Moment hierarchy for the spin-1/2 Heisenberg model on a five-coordinated hexagonal net, J = (1, 0.5, 0.6)

Spins 1/2 sit on an infinite five-coordinated hexagonal net. Its 3D cell has six sites (A1 to A6), and A2(1,1,0) is A2 shifted by (1,1,0) cells. Each cell's 15 bonds form three symmetry classes:
class 1, J₁ = 1: A1–A2(1,1,0), A1–A5(0,−1,0), A2–A6(1,0,−1), A3–A4(−1,−1,0), A3–A6(0,1,0), A4–A5(−1,0,−1) (making chains)
class 2, J₂ = 0.5: A1–A2, A1–A5, A2–A6(0,0,−1), A3–A4, A3–A6, A4–A5(0,0,−1) (making chains)
class 3, J₃ = 0.6: A1–A3, A2–A4, A5–A6 (making dimers)
H = Σ J Sᵢ·Sⱼ counts each bond once, with ħ = 1. Bound the ground-state energy per site, e.

Bounds and proved ranges are rounded outwards (lower ends down, upper ends up), and a tiny safety margin can shift even round values. Gaps and percentages come from the printed numbers.

Let c₁, c₂, c₃ be the means of ⟨S·S⟩ over each class. Then e = c₁ + 0.5 c₂ + 0.3 c₃. Squares give a first bound. Their four-spin terms cancel by S×S = iS, and an unbonded pair is given its extreme S·S.
Let S be A1's spin, and L₁ the sum over A2(1,1,0), A5(0,−1,0), L₂ the sum over A2, A5 and L₃ the spin of A3. For U = −2.53 S − 0.5 L₁ − 0.22 L₂ − 0.27 L₃ + iS×(L₁ + 0.44 L₂ + 0.54 L₃) and V = 1.26 + S·(L₁ + 0.44 L₂ + 0.54 L₃),
  0 ≤ U†·U + V² = 6.388275 + 8.11 S·L₁ + 4.0612 S·L₂ + 4.8762 S·L₃ + L₁² + 0.88 L₁·L₂ + 1.08 L₁·L₃ + 0.1936 L₂² + 0.4752 L₂·L₃ + 0.2916 L₃².
On average S·L₁ = 2c₁, S·L₂ = 2c₂, S·L₃ = c₃, L₁² ≤ 2, L₁·L₂ ≤ 1, L₁·L₃ ≤ 0.5, L₂² ≤ 2, L₂·L₃ ≤ 0.5 and L₃² = 0.75, so 16.22 c₁ + 8.1224 c₂ + 4.8762 c₃ ≥ −10.651775.
Multiplying by 0.06156 gives e ≥ −0.65573 + R, with the remainder R = 0.0015 c₁ − 0.00002 c₂ − 0.00018 c₃ (rounded away from zero). Since c₁ ≥ −3/4, c₂ ≤ 1/4 and c₃ ≤ 1/4, R ≥ −0.00118. So e ≥ −0.6570.

Any state bounds e from above. These repeat a unit along the given cell vectors, perhaps with commuting or disjoint gates on top, so that interval arithmetic can evaluate them on the infinite lattice.
optimized unit | repeated by | e ≤
six unentangled spins | (1,0,0) (0,1,0) (0,0,1) | −0.45 + 10⁻⁶
six spins with 15 commuting gates exp(−iθSᶻSᶻ), one a bond, in local axes | (1,0,0) (0,1,0) (0,0,1) | −0.5630
two 12-site clusters | (1,2,0) (1,1,−2) (1,0,0) | −0.5342
two 12-site clusters joined by six 4-site gates | (1,2,0) (1,1,−2) (1,0,0) | −0.5596

The matrix ⟨P†Q⟩ over any list of operators is positive semidefinite in every state. A ground state averaged over symmetries keeps its energy, so entries can be equated under translations and 12 point operations, and many vanish or coincide by spin symmetries and time reversal. Optimizing over the remaining entries, or moments, is a semidefinite program, whose dual certificate is verified in interval arithmetic. The list is centred on A1, with 1 included, and reach is the sum of an operator's sites' distances from the centre, in bonds. For example, with A1, A5(0,−1,0), A2 as sites 0 to 2, the matrix's real part, summed over components, includes
P \ Q | S₀ | S₁ | S₂ | iS₀×S₁ | iS₀×S₂
S₀ | 3/4 | c₁ | c₂ | −c₁ | −c₂
S₁ | c₁ | 3/4 | ⟨S₁·S₂⟩ | c₁ | 0
S₂ | c₂ | ⟨S₁·S₂⟩ | 3/4 | 0 | c₂
iS₀×S₁ | −c₁ | c₁ | 0 | 3/8 − (1/2)c₁ | (1/2)⟨S₁·S₂⟩
iS₀×S₂ | −c₂ | 0 | c₂ | (1/2)⟨S₁·S₂⟩ | 3/8 − (1/2)c₂

rung | operators added (how many) | moments | e ≥ | relative gap to −0.5630 | uncertified c₁, c₂, c₃ | seconds
1 | Sᵢ to reach 1 (6) | 9 | −1.3501 | 140% | −0.75, −0.75, −0.75 | <0.1
2 | Sᵢ to reach 2 (24) | 59 | −1.3501 | 140% | −0.75, −0.75, −0.75 | <0.1
3 | Sᵢ·Sⱼ on bonds to reach 3 (25) | 157 | −0.8752 | 55% | −0.49, −0.48, −0.48 | <0.1
4 | Sᵢ×Sⱼ on bonds to reach 3 (25) | 350 | −0.6320 | 12% | −0.40, −0.28, −0.30 | <0.1
5 | rank-2 SᵢSⱼ on bonds to reach 3 (25) | 350 | −0.6320 | 12% | −0.40, −0.28, −0.30 | 0.1
6 | products of spins two steps apart to reach 2 (84) | 1080 | −0.6067 | 7.8% | −0.40, −0.25, −0.28 | 0.7
7 | three-spin products to reach 4 (128) | 1325 | −0.5994 | 6.5% | −0.39, −0.25, −0.28 | 2
8 | Sᵢ to reach 3 (76); Sᵢ·Sⱼ on bonds to reach 5 (95) | 3995 | −0.5968 | 6.0% | −0.39, −0.25, −0.28 | 17
Rank 2 is the symmetric traceless part of the tensor product, and pairs two steps apart get all three products. Three-spin products live on connected triples, as Sᵢ(Sⱼ·Sₖ) and Sᵢ·(Sⱼ×Sₖ). The levels of a three-arm star require 2c₂ + c₃ ≥ −1.25, but rungs 1, 2 and 3 have −2.25, −2.25 and −1.44. Rung 4 has −0.86.

Starting from rung 7's −0.5994, each group of operators is either dropped or extended by one shell, and the extensions' gains were used to choose rung 8:
operators | e ≥ if dropped | next reach (how many) | moments | e ≥ if extended
Sᵢ | −0.6050 | 3 (76) | 2896 | −0.5968
Sᵢ·Sⱼ on bonds | −0.5995 | 5 (95) | 2424 | −0.5994
Sᵢ×Sⱼ on bonds | −0.6097 | not run | – | –
rank-2 SᵢSⱼ on bonds | −0.5994 | not run | – | –
products of spins two steps apart | −0.6042 | not run | – | –
three-spin products | −0.6067 | not run | – | –
Dropping Sᵢ×Sⱼ on bonds costs most, 0.0103 or 28% of that rung's gap. Of the extensions that were run, that of Sᵢ gains most, 0.0026 or 7.1% of that rung's gap. Adding Sᵢ·Sⱼ on bonds gained 0.4749 at first, but only 0.0001 of that is lost by dropping them now.

Rung 8 raises the −0.6570 worked out above to −0.5968, with a separate certificate that isn't printed. So −0.5968 ≤ e ≤ −0.5630, which is 0.1130 to 0.1468 below the unentangled state's −0.45. Quantum Monte Carlo on 864 sites at temperature 1/40 gives an uncertified −0.5736 ± 0.0001, 69% of the way from the lower bound to the upper. Minimizing and maximizing a mean under rung 7 and e ≤ −0.5630 bounds it too.
symmetry-averaged mean | rung 8, uncertified | best trial state | proved range
c₁ | −0.387 | −0.358 | −0.451 to −0.284
c₂ | −0.253 | −0.251 | −0.365 to −0.107
c₃ | −0.277 | −0.266 | −0.454 to −0.076
S·S on A1–A4 (2 steps) | 0.191 | not run | −0.013 to 0.247
S·S on A1–A4(0,0,1) (2 steps) | 0.182 | not run | ≥ −0.104
S·S on A1–A3(0,−1,0) (3 steps) | −0.194 | not run | −0.353 to 0.067
S·S on A1–A2(0,0,1) (3 steps) | −0.188 | not run | not run
S·S on A1–A4(1,0,0) (4 steps) | 0.205 | not run | not run

At other values of J₂, rung 7 and a state with commuting gates, its repeating unit and angles chosen afresh for each row, give these bounds, beside the rung's uncertified means:
J₂ | e ≥ | e ≤ | relative gap | c₁ | c₂ | c₃ | S·S on A1–A4
−0.1 | −0.5189 | −0.4656 | 11% | −0.43 | 0.09 | −0.26 | −0.11
0.1 | −0.5203 | −0.4769 | 9.1% | −0.43 | −0.12 | −0.26 | 0.13
0.3 | −0.5537 | −0.5163 | 7.2% | −0.41 | −0.20 | −0.27 | 0.17
0.7 | −0.6541 | −0.6162 | 6.2% | −0.37 | −0.29 | −0.27 | 0.20
0.9 | −0.7158 | −0.6747 | 6.1% | −0.34 | −0.32 | −0.27 | 0.21
1.3 | −0.8546 | −0.8038 | 6.3% | −0.30 | −0.37 | −0.25 | 0.20